Order of two Bloch levels at Γ in a base-centred orthorhombic lattice with space group Amm2

A particle in the infinite continuum has H = −∇² + V, with

V = 0.6 C₁ − C₂ − C₃ − C₄
C₁ = cos x
C₂ = cos y cos z
C₃ = cos y sin z
C₄ = cos x cos y cos z

The coordinates are the phases bᵢ·r of the conventional cell's reciprocal basis, so ∇² = ∂x² + 0.75∂y² + 1.25∂z², with energies in units of ħ²b₁²/2m. Reciprocal vectors G = (h, j, l) have integer entries with j + l even, and |G|² = h² + 0.75j² + 1.25l².

At Bloch vector k = (0, 0, 0), sector A is even under (x, y, z) → (x, −y, z), and odd under (−x, y, z). Sector B is even under (−x, −y, z) and (x, −y, z). Bound their lowest levels, E_A and E_B, and Δ = E_B − E_A.

Bounds are rounded outwards (lower ones down, upper ones up). Percentages, and bounds on Δ for this V, come from the printed numbers.

Term by term V ≥ −(0.6×1 + 1×1 + 1×1 + 1×1) = −3.6, and subdividing the cell proves V ≥ v = −1.64.

Sector A has symmetrized waves of kinetic energy 1, 3, 3, …, of which 13 are needed.

function | kinetic energy t | mean square
f₁ = sin x | 1 | 1/2
f₂ = sin x cos y sin z | 3 | 1/8
f₃ = sin x cos y cos z | 3 | 1/8
f₄ = sin 2x | 4 | 1/2
f₅ = sin x cos 2y | 4 | 1/4
f₆ = sin 2x cos y sin z | 6 | 1/8
f₇ = sin 2x cos y cos z | 6 | 1/8
f₈ = sin x sin 2z | 6 | 1/4
f₉ = sin x cos 2z | 6 | 1/4
f₁₀ = sin 2x sin 2z | 9 | 1/4
f₁₁ = sin x cos 2y sin 2z | 9 | 1/8
f₁₂ = sin x cos 2y cos 2z | 9 | 1/8
f₁₃ = sin 2x cos 2y sin 2z | 12 | 1/8

C₁f₁ = (1/2) f₄
C₂f₁ = f₃
C₃f₁ = f₂
C₄f₁ = (1/2) f₇
Vf₁ = −f₂ − f₃ + 0.3 f₄ − 0.5 f₇
C₁f₂ = (1/2) f₆
C₂f₂ = (1/4) f₈ + (1/4) f₁₁
C₃f₂ = (1/4) f₁ + (1/4) f₅ − (1/4) f₉ − (1/4) f₁₂
C₄f₂ = (1/8) f₁₀ + (1/8) f₁₃
Vf₂ = −0.25 f₁ − 0.25 f₅ + 0.3 f₆ − 0.25 f₈ + 0.25 f₉ − 0.125 f₁₀ − 0.25 f₁₁ + 0.25 f₁₂ − 0.125 f₁₃

So f₁ has energy θ = 1, and squared couplings (after normalization) w₂ = 1²/4 = 0.25, w₃ = 1²/4 = 0.25, w₄ = 0.3² = 0.09 and w₇ = 0.5²/4 = 0.0625. Orthogonal to f₁ and f₂, H ≥ t + v ≥ 3 − 1.64 = 1.36. So E = 0.525 is a lower bound if the Schur complement of H − E on f₁ and f₂ is nonnegative. Each other function lowers that by at most the product of its couplings over t + v − E, which leaves 1/2 × [[a, b], [b, c]], with
a = 0.475 − 0.25/0.835 − 0.09/1.835 − 0.0625/3.835 ≥ 0.1102
c = 0.61875 − 0.03125/1.835 − 0.085/3.835 − 0.0390625/6.835 − (1/256)/9.835 ≥ 0.5734
b = −0.25
As a > 0 and ac ≥ b², E_A ≥ 0.525. From above, f₁ + u f₂ has energy (1 − 0.5 u + 0.75 u²)/(1 + 0.25 u²), and u = 0.47 gives E_A ≤ 0.882.

Sector B starts at t = 0, 1, 2, …, of which eight are needed.

function | t | mean square
g₁ = 1 | 0 | 1
g₂ = cos x | 1 | 1/2
g₃ = cos y cos z | 2 | 1/4
g₄ = cos y sin z | 2 | 1/4
g₅ = cos x cos y cos z | 3 | 1/8
g₆ = cos x cos y sin z | 3 | 1/8
g₇ = cos 2x | 4 | 1/2
g₈ = cos 2x cos y cos z | 6 | 1/8

C₁g₁ = g₂
C₂g₁ = g₃
C₃g₁ = g₄
C₄g₁ = g₅
Vg₁ = 0.6 g₂ − g₃ − g₄ − g₅
C₁g₂ = (1/2) g₁ + (1/2) g₇
C₂g₂ = g₅
C₃g₂ = g₆
C₄g₂ = (1/2) g₃ + (1/2) g₈
Vg₂ = 0.3 g₁ − 0.5 g₃ − g₅ − g₆ + 0.3 g₇ − 0.5 g₈

Here θ = 0, and w₂ = 0.6²/2 = 0.18, w₃ = 1²/4 = 0.25, w₄ = 1²/4 = 0.25 and w₅ = 1²/8 = 0.125. Keeping g₁ and g₂, with E = −0.603 below 2 − 1.64:
a = 0.603 − 0.5/0.963 − 0.125/1.963 ≥ 0.0201
c = 0.8015 − 0.0625/0.963 − 0.25/1.963 − 0.045/2.963 − 0.03125/4.963 ≥ 0.5877
|b| = |0.3 − 0.125/0.963 − 0.125/1.963| ≤ 0.1066
As a > 0 and ac ≥ b², E_B ≥ −0.603. From above, g₁ + u g₂ has energy (0.6 u + 0.5 u²)/(1 + 0.5 u²), and u = −0.52 gives E_B ≤ −0.155.

So far −1.485 ≤ Δ ≤ −0.68, which already puts B lower. Now let P project on a sector's n functions of least kinetic energy, listed above or not. Ritz's upper bound ignores the rest. Schur's lower bound keeps the couplings to them, but lowers V to −1.64 among them. Aronszajn's lowers W = V + 1.64 ≥ 0 to WP(PWP)⁻¹PW, and also bounds the second level, which Temple's inequality needs.

sector | n | Ritz (upper) | Schur | Aronszajn | Temple | (upper − best lower)/splitting | time
A | 1 | 1.00 | 0.41 | 0.52 | −0.82 | 44% | 4 ms
A | 3 | 0.776 | 0.709 | 0.714 | 0.669 | 5.7% | 4 ms
A | 9 | 0.7412 | 0.7380 | 0.7382 | 0.7310 | 0.28% | 4 ms
A | 24 | 0.738721 | 0.738670 | 0.738671 | 0.738438 | 0.0046% | 5 ms
A | 55 | 0.73867738 | 0.73867682 | 0.73867683 | 0.73867202 | 5.1×10⁻⁵% | 9 ms
B | 1 | 0.00 | −0.98 | −0.81 | no bound | 75% | 4 ms
B | 4 | −0.312 | −0.374 | −0.364 | −0.455 | 4.8% | 5 ms
B | 9 | −0.3396 | −0.3481 | −0.3474 | −0.3767 | 0.72% | 4 ms
B | 20 | −0.34513 | −0.34578 | −0.34576 | −0.34990 | 0.058% | 5 ms
B | 46 | −0.3456720 | −0.3456742 | −0.3456742 | −0.3457058 | 0.00020% | 8 ms

Hence −1.08435158 ≤ Δ ≤ −1.08434883, and B is lower. Among all the levels at this k (uncertified), E_A is band 3 and E_B is band 1.

First-order perturbation theory gives Δ = −1. Second order gives 1 − 0.5/2 − 0.09/3 − 0.0625/5 ≈ 0.7075 for A, which is provably too low, by about 2.9% of |Δ|. For B it gives 0 − 0.18/1 − 0.5/2 − 0.125/3 ≈ −0.4717, which is provably too low, by about 12% of |Δ|.

By Hellmann–Feynman, ⟨C⟩ is a level's slope in that term's amplitude. Every term has mean 0 in f₁ and g₁. The means in the converged states are uncertified, and the last column is proved.

term | mean in state A | in state B | Δ without the term
C₁ | −0.06 | −0.36 | [−1.05, −1.04]
C₂ | 0.21 | 0.15 | [−1.17, −1.16]
C₃ | 0.23 | 0.23 | [−1.09, −1.08]
C₄ | 0.01 | 0.005 | [−1.13, −1.12]